The equation of state of the pair-hopping model on the square lattice

Spin-½ electrons move on an infinite two-dimensional lattice. The bond vectors, in the lattice basis, are (1,0), (0,1). Each site has four bonds.

  H = Σ_bonds [−t T_ij − W P_ij] + Σ_sites U d_i,

with T_ij = Σ_σ (c†_iσ c_jσ + h.c.), n_i = n_i↑ + n_i↓, d_i = n_i↑ n_i↓ and P_ij = c†_i↑ c†_i↓ c_j↓ c_j↑ + h.c. Here t = 1, W = 2 and U = 2. Let e(n) be the ground-state energy per site at n electrons per site. What do bounds on it prove about the chemical potential, the charge gap at n = 1 and phase separation?

Bounds are rounded outwards (lower ones down, upper ones up), the lines' intercepts down and trial values Φ up; a tiny safety margin can shift even round values. Percentages come from the printed numbers.

Lower bounds come from Anderson's argument. In a symmetry-averaged state equivalent terms have equal means, so one cell of H − μ Σ n_i has the same mean as any cluster operator h with the same total coefficient for each type of term. That mean is at least the lowest level of h over all particle numbers. The coefficients are optimized on the sites 00 01 02 11, and then on 00 01 02 10 11 12 20 21, there with T_ij and S_i·S_j allowed on further pairs (S_i the spin at i), in 16 s a point. Sites are named by position, so 10 is the site at (1,0). Upper bounds are from mean-field states or strips in matrix-product states of bond dimension up to 64. The gap between the two is given relative to the energy that the upper bound gains over uncorrelated sites, filled at random so as to minimize just the on-site terms.

At n = 1, with sites numbered from 1 as listed, the coefficients on four sites, at μ = 0.71, round to
  h = −2(T_12 + T_23 + T_24)/3 − 4(P_12 + P_23 + P_24)/3 + 2.11(d_1 + d_3 + d_4)/3 − 0.11 d_2 − 0.84(n_1 + n_3 + n_4)/3 + 0.13 n_2.
With 0, 1, 2, … electrons the lowest levels are about 0.00, −1.25, −3.43, −3.483, −3.519, −3.34, −3.14, −0.81, 0.58. The proved minimum gives e ≥ −3.5192 + 0.71 ≥ −2.810.

The table's other lower bounds, including all those on 8 sites, come from separate certificates that are not shown. Unless stated otherwise, what follows uses the better lower bound in each row. Each certificate holds at every density, as a line of slope μ below e(n).
n | lower bound, 4 sites | lower bound, 8 sites | upper bound | uncorrelated sites | gap | the better bound's line
1/3 | −1.717 | −1.454 | −1.197 | 0 | 21% | −0.478 − 2.928n
1/2 | −2.575 | −1.905 | −1.571 | 0 | 21% | −0.694 − 2.422n
2/3 | −2.774 | −2.183 | −1.788 | 0 | 22% | −1.29 − 1.34n
1 | −2.810 | −2.230 | −1.759 | 0 | 27% | −3.231 + 1.001n
4/3 | −2.107 | −1.517 | −1.121 | 0.667 | 22% | −5.971 + 3.34n
3/2 | −1.575 | −0.905 | −0.571 | 1.000 | 21% | −7.54 + 4.423n
5/3 | −0.384 | −0.121 | 0.136 | 1.333 | 21% | −8.335 + 4.928n
Exactly, e(0) = 0 and e(2) = 2.

Since e is convex, its slopes on either side of n lie between those of any chords to a lower and a higher density. The best chords give:
  n = 1/3: μ ≥ (−1.454 − 0)/(1/3) ≥ −4.37 and μ ≤ (−1.788 + 1.454)/(1/3) ≤ −1.00
  n = 1/2: μ ≥ (−1.905 − 0)/0.5 ≥ −3.81 and μ ≤ (−1.759 + 1.905)/0.5 ≤ 0.30
  n = 2/3: μ ≥ (−2.183 + 1.197)/(1/3) ≥ −2.96 and μ ≤ (−1.759 + 2.183)/(1/3) ≤ 1.28
  n = 1: μ ≥ (−2.230 + 1.571)/0.5 ≥ −1.32 and μ ≤ (−0.571 + 2.230)/0.5 ≤ 3.32
  n = 4/3: μ ≥ (−1.517 + 1.759)/(1/3) ≥ 0.72 and μ ≤ (0.136 + 1.517)/(1/3) ≤ 4.96
  n = 3/2: μ ≥ (−0.905 + 1.759)/0.5 ≥ 1.70 and μ ≤ (2 + 0.905)/0.5 ≤ 5.81
  n = 5/3: μ ≥ (−0.121 + 1.121)/(1/3) ≥ 3.00 and μ ≤ (2 + 0.121)/(1/3) ≤ 6.37
The charge gap at n = 1, the jump of the slope, is at most 3.32 + 1.32 = 4.64. Chords cannot show that it is positive.

If two densities coexist, e is linear between them. That rules out these pairs, and any that enclose them:
  0 and 2/3: mixed with weights 1/2 and 1/2, they have energy at least −1.092, but e(1/3) ≤ −1.197;
  1/2 and 4/3: mixed with weights 2/5 and 3/5, they have energy at least −1.673, but e(1) ≤ −1.759;
  2/3 and 3/2: mixed with weights 3/5 and 2/5, they have energy at least −1.672, but e(1) ≤ −1.759;
  4/3 and 2: mixed with weights 1/2 and 1/2, they have energy at least 0.241, but e(5/3) ≤ 0.136.

At a given μ the density minimizes e − μn. A line a + sn and a trial value Φ of e − μn then require a + (s − μ)n ≤ Φ.
  At μ = −1.5 the state with n = 1/2 reaches −0.821, so n ≥ (−0.821 + 0.478)/(−2.928 + 1.5) ≥ 0.24 and n ≤ (−0.821 + 3.231)/(1.001 + 1.5) ≤ 0.97.
  At μ = 0 the state with n = 2/3 reaches −1.788, so n ≥ (−1.788 + 0.694)/(−2.422) ≥ 0.45 and n ≤ (−1.788 + 5.971)/3.34 ≤ 1.26.
  At μ = 2 the state with n = 4/3 reaches −3.787, so n ≥ (−3.787 + 1.290)/(−1.34 − 2) ≥ 0.74 and n ≤ (−3.787 + 7.540)/(4.423 − 2) ≤ 1.55.
  At μ = 3.5 the state with n = 3/2 reaches −5.821, so n ≥ (−5.821 + 3.231)/(1.001 − 3.5) ≥ 1.03 and n ≤ (−5.821 + 8.335)/(4.928 − 3.5) ≤ 1.77.